Charge transfer with three strictly correlated electrons on 8 sites of a square lattice

A finite lattice model has three electrons, at most two per site. The sites are A (0,0), B (1,0), C (1,1), D (4,0), E (3,1), F (4,1), G (3,2), H (4,2):

  A B     D
    C   E F
        G H

The Coulomb pair energy 60/r is rounded to w = 60, 42, 30, 27, 21, 20, 19, 17, 15, 15, 13 at squared distances r² = 1, 2, 4, 5, 8, 9, 10, 13, 16, 17, 20. A pair on one site has w = 120. For 0 ≤ x ≤ 0.7 the mean occupations are ρ = A 0.2, B 0.2, C 0.5, D 0.7 − x, E x, F x, G 0.9 − x, H 0.5. A plan is a mixture of configurations (lists of occupied sites) with these means, and V(x) is the least mean repulsion of any plan.

The pair energies are
    A   B   C   D   E   F   G   H
A 120  60  42  15  19  15  17  13
B     120  60  20  27  19  21  17
C         120  19  30  20  27  19
D             120  42  60  27  30
E                 120  60  60  42
F                     120  42  60
G                         120  60
H                             120

Lower bounds. For a potential u on the sites, let c be the least of repulsion minus summed u over the 112 configurations. Averaging over a plan gives V(x) ≥ c + Σ u_i ρ_i(x), a line of slope u_E + u_F − u_D − u_G. Each u below is optimal at the stated x, and a configuration that attains c is in brackets.
1. At x = 0, u = (0, 8, 14, 27, 47, 42, 63, 58) has c = 59 − 90 = −31 (ADG) and Σuρ = 113.2 − x, so V ≥ 82.2 − x.
2. At x = 0.7, u = (0, 10, 17, 40, 80, 88, 59, 69) has c = 74 − 149 = −75 (AEH) and Σuρ = 126.1 + 69x, so V ≥ 51.1 + 69x.
3. Lines 1 and 2 cross at x ≈ 0.44, where u = (0, 10, 17, 40, 63, 56, 45, 40) has c = 74 − 103 = −29 (AEH) and Σuρ = 99 + 34x, so V ≥ 70 + 34x.
4. Lines 1 and 3 cross at x ≈ 0.35, where u = (0, 10, 17, 40, 63, 56, 66, 61) has c = 74 − 124 = −50 (AEH) and Σuρ = 128.4 + 13x, so V ≥ 78.4 + 13x.
5. Lines 2 and 3 cross at x = 0.54, where u = (0, 10, 17, 40, 63, 71, 42, 52) has c = 74 − 115 = −41 (AEH) and Σuρ = 102.3 + 52x, so V ≥ 61.3 + 52x.
6. Lines 1 and 4 cross at x ≈ 0.27, where u = (0, 10, 17, 29, 52, 45, 66, 61) has c = 74 − 113 = −39 (AEH) and Σuρ = 120.7 + 2x, so V ≥ 81.7 + 2x.
7. Lines 3 and 5 cross at x ≈ 0.48, where u = (0, 10, 17, 40, 63, 59, 42, 40) has c = 74 − 103 = −29 (AEH) and Σuρ = 96.3 + 40x, so V ≥ 67.3 + 40x.
8. Lines 1 and 6 cross at x ≈ 0.17, where u = (0, 8, 15, 27, 48, 43, 64, 59) has c = 74 − 107 = −33 (AEH) and Σuρ = 115.1, so V ≥ 82.1.

Upper bounds. At both ends, and wherever the highest line changes, a plan attains it:
x = 0: 0.4 CDG + 0.2 BGH + 0.1 ADG + 0.1 AGH + 0.1 CDH + 0.1 DGH costs 0.4·73 + 0.2·98 + 0.1·59 + 0.1·90 + 0.1·68 + 0.1·117 = 82.2.
Lines 1 and 8, x = 0.1: 0.4 CDG + 0.1 AEH + 0.1 AGH + 0.1 BFG + 0.1 BGH + 0.1 CDH + 0.1 DGH costs 0.4·73 + 0.1·74 + 0.1·90 + 0.1·82 + 0.1·98 + 0.1·68 + 0.1·117 = 82.1.
Lines 8 and 6, x = 0.4/2 = 0.2: 0.3 CDG + 0.2 AEH + 0.1 BFG + 0.1 BGH + 0.1 CDH + 0.1 CFG + 0.1 DGH costs 0.3·73 + 0.2·74 + 0.1·82 + 0.1·98 + 0.1·68 + 0.1·89 + 0.1·117 = 82.1.
Lines 6 and 4, x = 3.3/11 = 0.3: 0.2 AEH + 0.2 BFG + 0.2 CDG + 0.1 CDH + 0.1 CEH + 0.1 CFG + 0.1 DGH costs 0.2·74 + 0.2·82 + 0.2·73 + 0.1·68 + 0.1·91 + 0.1·89 + 0.1·117 = 82.3.
Lines 4 and 3, x = 8.4/21 = 0.4: 0.2 AEH + 0.2 BFG + 0.2 CFG + 0.1 CDG + 0.1 CDH + 0.1 CEH + 0.1 DEH costs 0.2·74 + 0.2·82 + 0.2·89 + 0.1·73 + 0.1·68 + 0.1·91 + 0.1·114 = 83.6.
Lines 3 and 7, x = 2.7/6 = 0.45: 0.25 CFG + 0.2 AEH + 0.2 BFG + 0.1 CDH + 0.1 CEH + 0.1 DEH + 0.05 CDE costs 0.25·89 + 0.2·74 + 0.2·82 + 0.1·68 + 0.1·91 + 0.1·114 + 0.05·91 = 85.3.
Lines 7 and 5, x = 6/12 = 0.5: 0.2 AEH + 0.2 BFG + 0.2 CFG + 0.1 CDH + 0.1 CEF + 0.1 CEH + 0.1 DEH costs 0.2·74 + 0.2·82 + 0.2·89 + 0.1·68 + 0.1·110 + 0.1·91 + 0.1·114 = 87.3.
Lines 5 and 2, x = 10.2/17 = 0.6: 0.2 AEH + 0.2 BFG + 0.2 CEF + 0.1 CEH + 0.1 CFG + 0.1 CFH + 0.1 DEH costs 0.2·74 + 0.2·82 + 0.2·110 + 0.1·91 + 0.1·89 + 0.1·99 + 0.1·114 = 92.5.
x = 0.7: 0.3 CEF + 0.2 AEH + 0.2 BFG + 0.1 CEH + 0.1 CFH + 0.1 EFH costs 0.3·110 + 0.2·74 + 0.2·82 + 0.1·91 + 0.1·99 + 0.1·162 = 99.4.
Mixing neighbouring plans attains it in between, so V is exact throughout. Its greatest sag below its end-to-end chord is 8.43, and relative to that the largest gap was 40% with 2 lines, 13% with 3, 12% with 4, 3.7% with 5, 2.4% with 6 and 0.79% with 7.

At a kink two potentials are optimal, so their difference stops a combination of counts n from fluctuating:
x | slope | in every optimal plan
0.1 | −1 → 0 | n(ABD) = 1
0.2 | 0 → 2 | n(E) − n(A) = 0
0.3 | 2 → 13 | n(DEF) = 1
0.4 | 13 → 34 | n(GH) = 1
0.45 | 34 → 40 | n(F) − n(G) = 0
0.5 | 40 → 52 | n(FH) = 1
0.6 | 52 → 69 | n(EFGH) = 2
For any bias b between 13 and 34, V(x) − bx is least at x = 0.4.